Temple's bound for H₆⁵⁺ as a piece of the simple cubic lattice

Nuclei 1–6, each of charge 1, are fixed at (0,0,0), (1,0,0), (1,0,1), (1,1,1), (2,1,1) and (3,1,1), in units of 2. An electron in ℝ³, at distances r₁, …, r₆ from them, has H = −½Δ − 1/r₁ − … − 1/r₆ in atomic units. We enclose its ground energy E from a trial function's mean ⟨H⟩ and variance σ².

Bounds are rounded outwards (lower ones down, upper ones up), and gaps come from the printed numbers. Each basis's ⟨H⟩ and Eckart's numerator are rounded up, and ρ and Eckart's denominator down.

The point group is C₁, and no two sites are equivalent. The distances, which the sums use unrounded, are
site | to 1 | to 2 | to 3 | to 4 | to 5 | to 6 | others' charge/distance, summed | ⟨H⟩ in its 1s orbital
1 | 0 | 2 | 2.83 | 3.46 | 4.90 | 6.63 | 1.50 | −1.96
2 | 2 | 0 | 2 | 2.83 | 3.46 | 4.90 | 1.85 | −2.29
3 | 2.83 | 2 | 0 | 2 | 2.83 | 4.47 | 1.93 | −2.37
4 | 3.46 | 2.83 | 2 | 0 | 2 | 4 | 1.89 | −2.33
5 | 4.90 | 3.46 | 2.83 | 2 | 0 | 2 | 1.85 | −2.29
6 | 6.63 | 4.90 | 4.47 | 4 | 2 | 0 | 1.33 | −1.80

If ρ is at most the next level, then ⟨(H−E)(H−ρ)⟩ ≥ 0, so E ≥ ⟨H⟩ − σ²/(ρ − ⟨H⟩) once ⟨H⟩ < ρ. Birman–Schwinger with N Sturmian shells on each of the 6 sites and a bounded tail certifies these floors under the first three levels:
N | lowest | second | third | time
2 | −3.70 | −3.64 | −3.59 | 30 ms
4 | −2.78 | −2.51 | −2.33 | 70 ms
6 | −2.68 | −2.36 | −2.13 | 0.3 s
8 | −2.662 | −2.327 | −2.089 | 2.2 s
So take ρ = −2.33.

As a first trial function u, add up
2e^(−r₁²);
e^(−0.12r₂²) + 7e^(−r₂²);
e^(−0.12r₃²) + 10e^(−r₃²);
e^(−0.12r₄²) + 9e^(−r₄²);
e^(−0.12r₅²) + 6e^(−r₅²);
e^(−r₆²).
With T = −½Δ and V = T − H, normalized u has ⟨T⟩ = 0.481, ⟨V⟩ = 2.991, ‖Tu‖² = 0.887, 2⟨Tu,Vu⟩ = 4.085 and ⟨V²⟩ = 10.103. So ⟨H⟩ is in [−2.510, −2.509] and σ² = ‖Hu‖² − ⟨H⟩² ≈ 0.887 − 4.085 + 10.103 − 6.300, from unrounded integrals, is at most 0.605, which gives E ≥ −2.510 − 0.605/0.179 ≥ −5.89.

Now give each site Gaussians with exponents 0.025×2.5ʲ, j = 0–31 for s, 1–10 for p, 1–6 for d and 2–4 for f; the interval integrals take 17 s. Temple uses the Ritz vector, and Lehmann's bound is Temple's maximized over the basis, which grows in j or in angular momentum, whichever gives the smaller σ². The split is the percentage of σ² within 0.12 of a site, from 0.12 to 1.2, and beyond 1.2 (uncertified).
basis | size | ⟨H⟩ | σ² ≤ | split | Temple | Lehmann | its gap/(−E)
s, j≤3 | 24 | −2.553 | 0.497 | 34/52/14 | −4.79 | −4.68 | 80%
s, j≤6 | 42 | −2.607 | 0.330 | 68/22/10 | −3.80 | −3.68 | 40%
s, j≤10 | 66 | −2.608 | 0.127 | 40/35/25 | −3.07 | −3.03 | 16%
sp, j≤10 | 246 | −2.651 | 0.0524 | 90/6/4 | −2.82 | −2.81 | 6.0%
sp, j≤15 | 276 | −2.6511 | 0.0101 | 50/27/23 | −2.683 | −2.681 | 1.1%
spd, j≤15 | 456 | −2.6524 | 0.00519 | 96/2/2 | −2.669 | −2.669 | 0.63%
spd, j≤20 | 486 | −2.65247 | 0.000703 | 72/14/14 | −2.6547 | −2.6546 | 0.080%
spd, j≤25 | 516 | −2.652478 | 0.000255 | 23/38/39 | −2.65327 | −2.65316 | 0.026%
spdf, j≤25 | 642 | −2.652502 | 8.30×10⁻⁵ | 66/22/12 | −2.65276 | −2.65274 | 0.0090%
spdf, j≤31 | 678 | −2.6525025 | 3.50×10⁻⁵ | 19/52/29 | −2.652612 | −2.652593 | 0.0034%
In the last row Temple's bound is 3.50×10⁻⁵/0.323 ≈ 0.00011 under ⟨H⟩, and beats the Sturmian floor −2.662.

Raising the top exponent from 23283 to 2.3×10⁶ divides σ² by 7.4 and lifts Temple's bound by 0.014, while the unrounded ⟨H⟩ moves by 8×10⁻⁹. A missing cusp costs variance in proportion to (charge × ψ)² at the site. The best ψ has |ψ| = 0.099 at {1}, |ψ| = 0.28 at {2}, |ψ| = 0.40 at {3}, |ψ| = 0.35 at {4}, |ψ| = 0.22 at {5} and |ψ| = 0.033 at {6}, which, counting every site, predicts shares of 2%, 19%, 38%, 29%, 12% and <1%; within 0.12 of the sites, the row spd, j≤15 has 2%, 19%, 37%, 29%, 12% and <1%.

Leaving out some of the 678 functions moves the two unrounded bounds as follows:
left out | ⟨H⟩ rises by | Lehmann falls by
j>10 | 7.5×10⁻⁶ | 0.14
exponents up to 0.0625 | 8.8×10⁻⁸ | 1.1×10⁻⁶
p | 0.0012 | 0.026
d | 0.00089 | 0.0095
f | 2.4×10⁻⁵ | 0.00042
those on {1} | 0.0011 | 0.0036
those on {2} | 0.0072 | 0.012
those on {3} | 0.014 | 0.092
those on {4} | 0.011 | 0.040
those on {5} | 0.0051 | 0.0057
those on {6} | 0.00012 | 0.00077

The second level's floor from N = 2, −3.64, is under E itself and can't serve as ρ. With ρ = −2.51 from N = 4, Temple's last gap would be 0.00025 in place of 0.00011. Lehmann's method with two levels under ρ = −2.09 gives E ≥ −2.652555. Its floor for the second level, with the second Ritz value, puts that level in [−2.31064, −2.31049], which is [0.34186, 0.34207] above E. By Eckart's inequality, at most (⟨H⟩ − E)/(ρ − E) ≤ 5.3×10⁻⁵/0.322 ≤ 0.00017 of the last Ritz vector's squared norm lies outside the true state. Altogether −2.652555 ≤ E ≤ −2.6525025.